Finite-size gap criteria for a qutrit chain with a matrix-product ground state

On an infinite chain with the states |0⟩, |1⟩, |2⟩, Ω has amplitudes ⋯A(s₁)A(s₂)⋯, where
A(0) = [[2,0], [1,−2]]
A(1) = [[2,2], [2,1]]
A(2) = [[1,0], [−1,3]]
In H = Σhᵢ, each h projects 2 adjacent sites on the kernel of their density matrix in Ω. Bound the bulk gap Δ.

All bounds are rounded outwards (lower ones down, upper ones up). The percentage width comes from the printed bounds, as does the percentage after “at least”, which is rounded down.

The entries of A(s₁)A(s₂) give the 2-site states that occur in Ω:
(1,1): 4|00⟩ + 4|01⟩ + 2|02⟩ + 6|10⟩ + 8|11⟩ + 2|20⟩ + 2|21⟩ + |22⟩
(1,2): 4|01⟩ − 4|10⟩ + 6|11⟩ + 6|12⟩ + 2|21⟩
(2,1): −2|01⟩ + 3|02⟩ + 5|10⟩ + 6|11⟩ + |12⟩ + |20⟩ + 4|21⟩ − 4|22⟩
(2,2): 4|00⟩ − 6|02⟩ − 2|10⟩ + 5|11⟩ + 3|12⟩ − 6|20⟩ + |21⟩ + 9|22⟩
They span 4 of 9 dimensions. Products of length 2 span all 2×2 matrices and 3 sites have exactly 4 zero-energy states. So on any longer stretch those differ only by their end indices, and Ω is the infinite chain's only one. The range of h is the orthogonal complement, spanned by these vectors:
|00⟩ − |01⟩ + |12⟩ + |20⟩ − |21⟩
|00⟩ + |11⟩ − 2|20⟩ − 3|21⟩ − 2|22⟩
|00⟩ − |01⟩ − 2|02⟩ − 3|10⟩ + 3|11⟩ − 4|12⟩ + |20⟩ − |21⟩ − 2|22⟩
|00⟩ + 2|01⟩ − 4|02⟩ + 3|10⟩ − 3|11⟩ + 3|12⟩ + 2|21⟩ − 2|22⟩
4|00⟩ + 5|02⟩ − |10⟩ − 2|11⟩ + |12⟩ − 3|20⟩ + |21⟩

H² is H plus anticommutators, and only those of overlapping terms can be negative. Projectors obey {h₁,h₂} ≥ −c(h₁ + h₂), where c² is the largest eigenvalue x < 1 of h₁h₂. Its distinct blocks with such an x above 0:
On the 27 states connected to |000⟩ h₁ and h₂ have ranks 15 and 15; x = 0.694
So c ≤ 0.834: H² ≥ (1 − 2c)H has coefficient −0.668 and fails.

Finite-size criteria. Let εₘ be the least nonzero level of m consecutive terms. Here ε₅ ≥ 0.0735, so for weights wⱼ the translates of (Σwⱼhⱼ)² sum to at least ε₅(Σwⱼ)²H/5, by Cauchy–Schwarz. That sum counts the products of terms n apart with weight qₙ = Σwⱼwⱼ₊ₙ. Compared with q₁H², it lacks only products of commuting terms, which are ≥ 0, and h² = h bounds its excess.
Knabe's flat weights: w = (1, 1, 1, 1, 1), q = (5, 4, 3, 2, 1), so 4H² + H ≥ (5²/5)·0.0735H, which is empty unless ε₅ > 1/5.
Gosset and Mozgunov's j(m + 1 − j): w = (5, 8, 9, 8, 5), q = (259, 224, 154, 80, 25), so 224H² + 35H ≥ (35²/5)·0.0735H, which is empty unless ε₅ > 1/7.

The transfer map E(X) = ΣA(s)XA(s)ᵀ is [[9,4,4,4], [5,1,4,2], [5,4,1,2], [6,−3,−3,14]] on X₁₁,X₁₂,X₂₁,X₂₂. From (x + 3)(x − 17)(x² − 11x + 2) = 0 its top eigenvalue is λ = 17, with left eigenvector L = diag(3, 4) and right R = [[16,9], [9,14]]. The next in modulus is 10.82, so the correlation length is 2.21.

One site has density matrix [[168,104,−62], [104,516,185], [−62,185,200]]/884. A single mode Σₓe^(ikx)(Oₓ − ⟨O⟩)Ω is orthogonal to Ω, so Δ is at most its energy f/S, where f and S are the Fourier sums over all x of ⟨O₀†HOₓ⟩ and of the connected Cₓ = ⟨O₀†Oₓ⟩. Cₓ and S come from unrounded values:
O | ⟨O⟩ | C₀, C₁, C₂ | f | k | S | Δ ≤
|0⟩⟨0| | 42/221 | 0.154, 0.0192, 0.00234 | 0.1835 + 0.01149 cos k | 0 | 0.2047 | 0.953
|0⟩⟨1| | 2/17 | 0.570, −27/3757, 0.0332 | 0.3784 − 0.1017 cos k | 0 | 0.6929 | 0.400
|0⟩⟨2| | −31/442 | 0.221, 0.0462, 0.0298 | 0.2623 + 0.01677 cos k | 0 | 0.4765 | 0.586
|1⟩⟨0| | 2/17 | 662/3757, −27/3757, 0.0332 | 0.1104 − 0.03714 cos k | 0 | 0.2993 | 0.245
|1⟩⟨1| | 129/221 | 0.243, 0.0931, 0.0517 | 0.215 + 0.0224 cos k | 0 | 0.713 | 0.333
|1⟩⟨2| | 185/884 | 0.182, 0.0134, 0.00537 | 0.1228 + 0.007610 cos k | 0 | 0.2262 | 0.577
|2⟩⟨0| | −31/442 | 0.185, 0.0462, 0.0298 | 0.229 + 0.00935 cos k | 0 | 0.440 | 0.542
|2⟩⟨1| | 185/884 | 0.540, 0.0134, 0.00537 | 0.878 + 0.0313 cos k | 0 | 0.584 | 1.56
|2⟩⟨2| | 50/221 | 0.175, 0.0492, 0.0311 | 0.20776 − 0.0090891 cos k | 0 | 0.44446 | 0.447
Optimizing a plane wave of one tensor B that replaces the A's on 1, 2, 3, 4, 5 sites (8, 24, 72, 216, 648 parameters, 2 s) gives Δ ≤ 0.0437, 0.0430, 0.0427, 0.0425, 0.0425 at k = 0.

The lower bounds from each length follow, but no length makes a finite-size criterion positive. A semidefinite program also finds a γ for which H² − γH splits into positive m-term pieces and positive distant products, so Δ ≥ γ.
m | largest matrix | εₘ ≥ | unknowns in the program | γ | seconds
2 | 27 | 0.1668 | 15 | fails (≈ −0.22) | 0.01
3 | 81 | 0.1237 | 276 | 0.0322 | 0.1
4 | 243 | 0.0917 | 3003 | 0.0377 | 9.9
5 | 729 | 0.0735 | – | not run | 0.6

So 0.0377 ≤ Δ ≤ 0.0425, a width of 11% of the upper bound. The level ε₅ exceeds Δ by at least 72%.

Multiplying A(0) by t and rebuilding h gives these brackets, from γ on 3 terms and B on 4 sites:
t | correlation length | Δ
1/3 | 1.97 | 0.000492 to 0.0189
1/2 | 2.02 | 0.00483 to 0.0286
1 | 2.21 | 0.0322 to 0.0425
2 | 3.61 | 0.0160 to 0.0236
3 | 6.37 | 0 to 0.00853
So t = 1 has a larger gap than t = 1/3, despite its longer correlation length.